Weighted clusters for the spin-1 Heisenberg model with single-ion anisotropy on the face-centred cubic lattice, Δ = 1, D = 2

Spins 1 sit on the infinite face-centred cubic lattice. Its 3D cell has one site (A), and A(1,0,0) is A shifted by (1,0,0) cells. Each cell's six bonds are equivalent, with J = 1: A–A(1,0,0), A–A(0,1,0), A–A(0,0,1), A–A(1,−1,0), A–A(1,0,1), A–A(0,1,1).
H = Σ J (SˣᵢSˣⱼ + SʸᵢSʸⱼ + Δ SᶻᵢSᶻⱼ) + D Σ (Sᶻᵢ)² counts each bond once, with Δ = 1, D = 2 and ħ = 1. Bound the ground-state energy per site, e.

Bounds are rounded outwards (lower ones down, upper ones up). Unless stated otherwise, gaps and percentages come from the printed numbers.

Let t be the mean of ⟨SˣSˣ + SʸSʸ⟩ over the bonds, z that of ⟨SᶻSᶻ⟩ over the bonds and q that of ⟨(Sᶻ)²⟩ over the sites. Then e = 6t + 6z + 2q. One bond splits by its total Sᶻ, with levels −2, 1, −1, −1, 1, 1. (Sᶻ)² is 0 or 1. Term by term, e ≥ −6 × 2 = −12.0000.

Any state bounds e from above. These repeat a unit along the given cell vectors, perhaps with commuting or disjoint gates on top, so that interval arithmetic can evaluate them on the infinite lattice.
optimized unit | repeated by | e ≤
two unentangled spins | (1,0,0) (1,−1,1) (0,1,1) | −1.125 + 10⁻⁶
one 10-site cluster | (2,−1,−1) (1,0,2) (0,2,0) | −1.2785
one 10-site cluster joined by three 3-site gates | (2,−1,−1) (1,0,2) (0,2,0) | −1.3364

For Anderson's cluster bound, spread one cell's total couplings, 6 for t, 6 for z and 2 for q, over the matching terms in a cluster, to make an operator W. Averaged over its symmetry copies, ⟨W⟩ = e in the ground state, so e ≥ λ for its lowest eigenvalue λ. The weights can be tuned, and other terms added with weights that cancel over equivalent places, since neither changes that average. These are five of 25 clusters tried with tuned weights, each the best trade-off of bound and simplicity in its size range, except III, picked as a weaker contrast:
I, a tetrahedron: A, A(1,0,0), A(0,1,0), A(0,0,−1)
II, a triangle with two of its 22 neighbours: A, A(1,0,0), A(0,0,−1), A(0,1,0), A(0,−1,−1)
III, a square with two of its 26 neighbours: A, A(1,0,0), A(1,1,1), A(0,1,1), A(0,1,0), A(1,0,1)
IV, a triangle with one of its 22 neighbours and three further sites: A, A(1,0,0), A(0,0,−1), A(0,1,0), A(0,2,0), A(−1,2,0), A(0,2,1)
V, a triangle with six of its 22 neighbours: A, A(1,0,0), A(0,0,−1), A(1,−1,0), A(0,−1,−1), A(1,−1,−1), A(1,0,1), A(1,0,−1), A(−1,0,−1)

The table has certified lower bounds on e, with the number of free weights in brackets. The gap is from a row's best bound to the best trial state's energy, relative to 2.6697, that state's depth below the infinite-temperature energy 4/3.
cluster | sites | bonds | equal weights | tuned weights | added pair terms | added three-site terms | gap | seconds
I | 4 | 6 | −2.8990 | none free | none free | none free | 59% | 0.1
II | 5 | 8 | −3.4994 | −2.6523 (11) | −2.6021 (15) | −2.5315 (38) | 45% | 0.6
III | 6 | 12 | −3.2490 | none free | none free | none free | 72% | 0.7
IV | 7 | 12 | −2.6059 | −2.3478 (3) | −2.2945 (4) | −2.2752 (9) | 35% | 2
V | 9 | 21 | −2.3076 | −2.1205 (10) | −2.0988 (17) | not run | 29% | 16
On V, tuned weights close 19% of the gap from −2.3076 and added pair terms 2.2%. The 5 sites of II beat the 6 of III by 0.7175.

Number the sites of V from 1 to 9. Each row's terms share its weight evenly.
for | terms | equal weight | mean in a ground state of that W | tuned weight
t | 1–2, 1–3, 2–3 | 6/7 | −0.400 | 1.41
t | 1–4, 1–5, 2–4, 2–6, 3–5, 3–6 | 12/7 | −0.342 | 1.97
t | 1–7, 1–9, 2–7, 2–8, 3–8, 3–9 | 12/7 | −0.430 | 1.76
t | 4–5, 4–6, 5–6 | 6/7 | −0.482 | 0.21
t | 4–7, 5–9, 6–8 | 6/7 | −0.523 | 0.65
z | 1–2, 1–3, 2–3 | 6/7 | −0.071 | 1.73
z | 1–4, 1–5, 2–4, 2–6, 3–5, 3–6 | 12/7 | −0.053 | 2.27
z | 1–7, 1–9, 2–7, 2–8, 3–8, 3–9 | 12/7 | −0.093 | 1.15
z | 4–5, 4–6, 5–6 | 6/7 | −0.093 | 0.67
z | 4–7, 5–9, 6–8 | 6/7 | −0.138 | 0.18
q | 1, 2, 3 | 2/3 | 0.409 | 1.85
q | 4, 5, 6 | 2/3 | 0.386 | 0.4
q | 7, 8, 9 | 2/3 | 0.304 | −0.25
Equal weights let t be −0.523 on 4–7 but −0.342 on the equivalent 1–4. Tuning gives these two terms the weights 0.22 and 0.33, and both means become −0.403 in a mixture of the tuned W's lowest states. For total Sᶻ = 0, 1, 2, 3, 4, W's lowest levels are −2.1204, −2.1214, −2.1211, −2.0617, −1.7342, and no other sector goes below the least of them. With these rounded weights, interval Cholesky factorization proves W ≥ −2.1215, so e ≥ −2.1215. The table's −2.1205 comes from a separate certificate, with the weights tuned to seven decimals.

That optimum still tells apart operators that the lattice makes equivalent. Added terms equalize the sets (a) and (b) in turn, each the best of up to four tried, using five of the seven further free weights.
set | added terms | mean just before its turn | weight
(a) | (Sᶻ₁)²(Sᶻ₂)², (Sᶻ₁)²(Sᶻ₃)², (Sᶻ₂)²(Sᶻ₃)² | 0.183 | −0.36
(a) | (Sᶻ₁)²(Sᶻ₄)², (Sᶻ₃)²(Sᶻ₆)², (Sᶻ₂)²(Sᶻ₄)², (Sᶻ₁)²(Sᶻ₅)², (Sᶻ₃)²(Sᶻ₅)², (Sᶻ₂)²(Sᶻ₆)² | 0.193 | 0.35
(a) | (Sᶻ₁)²(Sᶻ₇)², (Sᶻ₂)²(Sᶻ₇)², (Sᶻ₃)²(Sᶻ₈)², (Sᶻ₂)²(Sᶻ₈)², (Sᶻ₁)²(Sᶻ₉)², (Sᶻ₃)²(Sᶻ₉)² | 0.186 | 0
(a) | (Sᶻ₄)²(Sᶻ₅)², (Sᶻ₅)²(Sᶻ₆)², (Sᶻ₄)²(Sᶻ₆)² | 0.185 | −0.31
(a) | (Sᶻ₄)²(Sᶻ₇)², (Sᶻ₆)²(Sᶻ₈)², (Sᶻ₅)²(Sᶻ₉)² | 0.248 | 0.32
(b) | Sᶻ₁Sᶻ₈, Sᶻ₃Sᶻ₇, Sᶻ₂Sᶻ₉ | 0.057 | 0.17
(b) | Sᶻ₄Sᶻ₈, Sᶻ₅Sᶻ₇, Sᶻ₅Sᶻ₈, Sᶻ₆Sᶻ₇, Sᶻ₄Sᶻ₉, Sᶻ₆Sᶻ₉ | −0.015 | −0.17
The 13 earlier weights are now 1.24, 2.02, 1.79, 0.19, 0.76, 1.95, 2.13, 1.21, 0.62, 0.09, 1.92, 0.38, −0.3. With this rounding, W ≥ −2.0993, so e ≥ −2.0993, a gain of 0.0222. With unrounded weights, the two steps bring 62% and 38% of the gain. The table's −2.0988 comes from a separate certificate, with all 17 free weights tuned to seven decimals.

The best lower bound is the table's entry for V with added pair terms, whose certificate isn't printed. So −2.0988 ≤ e ≤ −1.3364, which is 0.2114 to 0.9738 below the unentangled state's −1.125.
uncertified mean | optimum of cluster V | best trial state | difference × coefficient in e
t | −0.3991 | −0.3304 | 0.4122
z | −0.0823 | −0.0217 | 0.3636
q | 0.3948 | 0.3881 | −0.0134
The last column adds up to 0.7624, which is cluster V's gap.

Retuning cluster IV, without added terms, at other values of D gives these bounds, beside its uncertified means:
D | e ≥ | t | z | q
0.5 | −3.0386 | −0.42 | −0.14 | 0.55
1 | −2.7798 | −0.43 | −0.12 | 0.49
1.5 | −2.5499 | −0.43 | −0.10 | 0.43
2.5 | −2.1729 | −0.43 | −0.07 | 0.32
3 | −2.0244 | −0.42 | −0.06 | 0.28
4 | −1.7789 | −0.39 | −0.05 | 0.22